Low levels of a sum of two powers, bounded by tangent power laws

In the continuum in three dimensions, H = −∇² + V(r) (ħ = 1, mass ½), with V(r) = r² − 0.2/√r. A level (n,ℓ) has n radial nodes and angular momentum ℓ. Bound (0,0), (0,1), (1,0), (0,3), (2,0), (1,2), (0,4), (1,3) and (3,0), with errors relative to each level's kinetic energy.

Bounds are rounded outwards (lower ones down, upper ones up). Errors and gaps come from the printed numbers.

Here V′ = 0.1/r^(3/2) + 2r is positive, and V″ = 2 − 0.15/r^(5/2). If V is a convex function of h(r), each tangent c + a h lies below V and bounds every level from below, by min–max. Concavity gives upper bounds. Any contact radius t is valid. The tables round the best t, and give the tangent's a and c, the level in the potential a h, and the bound that results. Errors are measured from the middle of the node count's intervals, in the last table.

For h = −1/r, rV″ + 2V′ = 0.05/r^(3/2) + 6r is positive, so V is convex in h. Then a = 0.1√t + 2t³ and c = 3t² − 0.1/√t. The Coulomb levels give E ≥ c − 0.25a²/N², with N = n + ℓ + 1. This is best where t³V′ = 0.1t^(3/2) + 2t⁴ equals 2N².
level | N | t | a | c | level of a h | lower | error
(0,0) | 1 | 0.99 | 2.0401 | 2.8398 | −1.0405 | 1.79 | 66%
(0,1) | 2 | 1.41 | 5.7252 | 5.880 | −2.049 | 3.83 | 40%
(1,0) | 2 | 1.41 | 5.7252 | 5.880 | −2.049 | 3.83 | 85%
(0,3) | 4 | 2 | 16.141 | 11.929 | −4.071 | 7.85 | 22%
(2,0) | 3 | 1.73 | 10.487 | 8.903 | −3.055 | 5.84 | 90%
(1,2) | 4 | 2 | 16.141 | 11.929 | −4.071 | 7.85 | 54%
(0,4) | 5 | 2.2 | 21.4443 | 14.453 | −4.599 | 9.85 | 18%
(1,3) | 5 | 2.2 | 21.4443 | 14.453 | −4.599 | 9.85 | 46%
(3,0) | 4 | 2 | 16.141 | 11.929 | −4.071 | 7.85 | 93%

For h = r², rV″ − V′ = −0.25/r^(3/2) is negative, so V is concave in h. Then a = 0.05/t^(5/2) + 1 and c = −0.25/√t. The oscillator gives E ≤ c + M√a, with M = 4n + 2ℓ + 3. This is best where t³V′ = 0.1t^(3/2) + 2t⁴ equals 0.5M².
level | M | t | a | c | level of a h | upper | error
(0,0) | 3 | 1.22 | 1.0304 | −0.2263 | 3.0453 | 2.819 | 1.6%
(0,1) | 5 | 1.57 | 1.0162 | −0.1995 | 5.0403 | 4.841 | 0.46%
(1,0) | 7 | 1.87 | 1.01046 | −0.1828 | 7.0365 | 6.854 | 0.94%
(0,3) | 9 | 2.1 | 1.007824 | −0.17252 | 9.03514 | 8.8627 | 0.12%
(2,0) | 11 | 2.3 | 1.00623 | −0.1648 | 11.0342 | 10.870 | 0.63%
(1,2) | 11 | 2.3 | 1.00623 | −0.1648 | 11.0342 | 10.870 | 0.28%
(0,4) | 11 | 2.3 | 1.006232 | −0.16485 | 11.03422 | 10.8694 | 0.072%
(1,3) | 13 | 2.5 | 1.00506 | −0.1581 | 13.0328 | 12.875 | 0.18%
(3,0) | 15 | 2.7 | 1.004174 | −0.1521 | 15.0313 | 14.880 | 0.46%

For h = −1/√r, rV″ + 3V′/2 = 5r is positive, so V is convex in h. Then a = 0.2 + 4t^(5/2) and c = 5t². By scaling, E ≥ c + ε a^(4/3), where ε is a node-count bound for −∇² − 1/√r.
level | ε | t | a | c | level of a h | lower | error
(0,0) | −0.43805 | 1.05 | 4.719 | 5.513 | −3.467 | 2.04 | 49%
(0,1) | −0.28662 | 1.45 | 10.327 | 10.513 | −6.446 | 4.06 | 31%
(1,0) | −0.26321 | 1.54 | 11.972 | 11.858 | −7.209 | 4.64 | 62%
(0,3) | −0.18401 | 2 | 22.8274 | 20.000 | −11.916 | 8.08 | 17%
(2,0) | −0.19756 | 1.92 | 20.6321 | 18.432 | −11.180 | 7.25 | 65%
(1,2) | −0.17682 | 2.1 | 25.763 | 22.050 | −13.454 | 8.59 | 41%
(0,4) | −0.15918 | 2.3 | 32.291 | 26.450 | −16.368 | 10.08 | 14%
(1,3) | −0.15424 | 2.3 | 32.291 | 26.450 | −15.860 | 10.59 | 35%
(3,0) | −0.16171 | 2.2 | 28.916 | 24.200 | −14.352 | 9.84 | 67%

A validated node count gives the true levels. They are shown with the gap between the best bounds above, the uncertified kinetic energy and mean radius, and the local power 1 + rV″/V′ there:
level | E between | envelope gap | ⟨T⟩ | ⟨r⟩ | power
(0,0) | 2.7948 and 2.7949 | 51% | 1.53 | 1.12 | 1.91
(0,1) | 4.8293 and 4.8294 | 31% | 2.52 | 1.50 | 1.96
(1,0) | 6.8208 and 6.8209 | 63% | 3.52 | 1.69 | 1.97
(0,3) | 8.85746 and 8.85747 | 17% | 4.52 | 2.06 | 1.98
(2,0) | 10.8353 and 10.8354 | 66% | 5.52 | 2.11 | 1.98
(1,2) | 10.8547 and 10.8548 | 41% | 5.52 | 2.19 | 1.98
(0,4) | 10.86540 and 10.86541 | 14% | 5.52 | 2.29 | 1.98
(1,3) | 12.8634 and 12.8635 | 35% | 6.52 | 2.40 | 1.99
(3,0) | 14.8451 and 14.8452 | 67% | 7.52 | 2.47 | 1.99

Of the eight steps between these levels in order of energy, the envelopes prove (0,0) < (0,1) and (1,0) < (0,3). Convexity in −1/r itself (Baumgartner–Grosse–Martin) puts (1,0) above (0,1), (1,2) above (0,3) and (1,3) above (0,4), in fact by 2.0, 2.0 and 2.0. Concavity in r² puts (2,0) below (1,2) and (1,2) below (0,4), in fact by 0.019 and 0.011.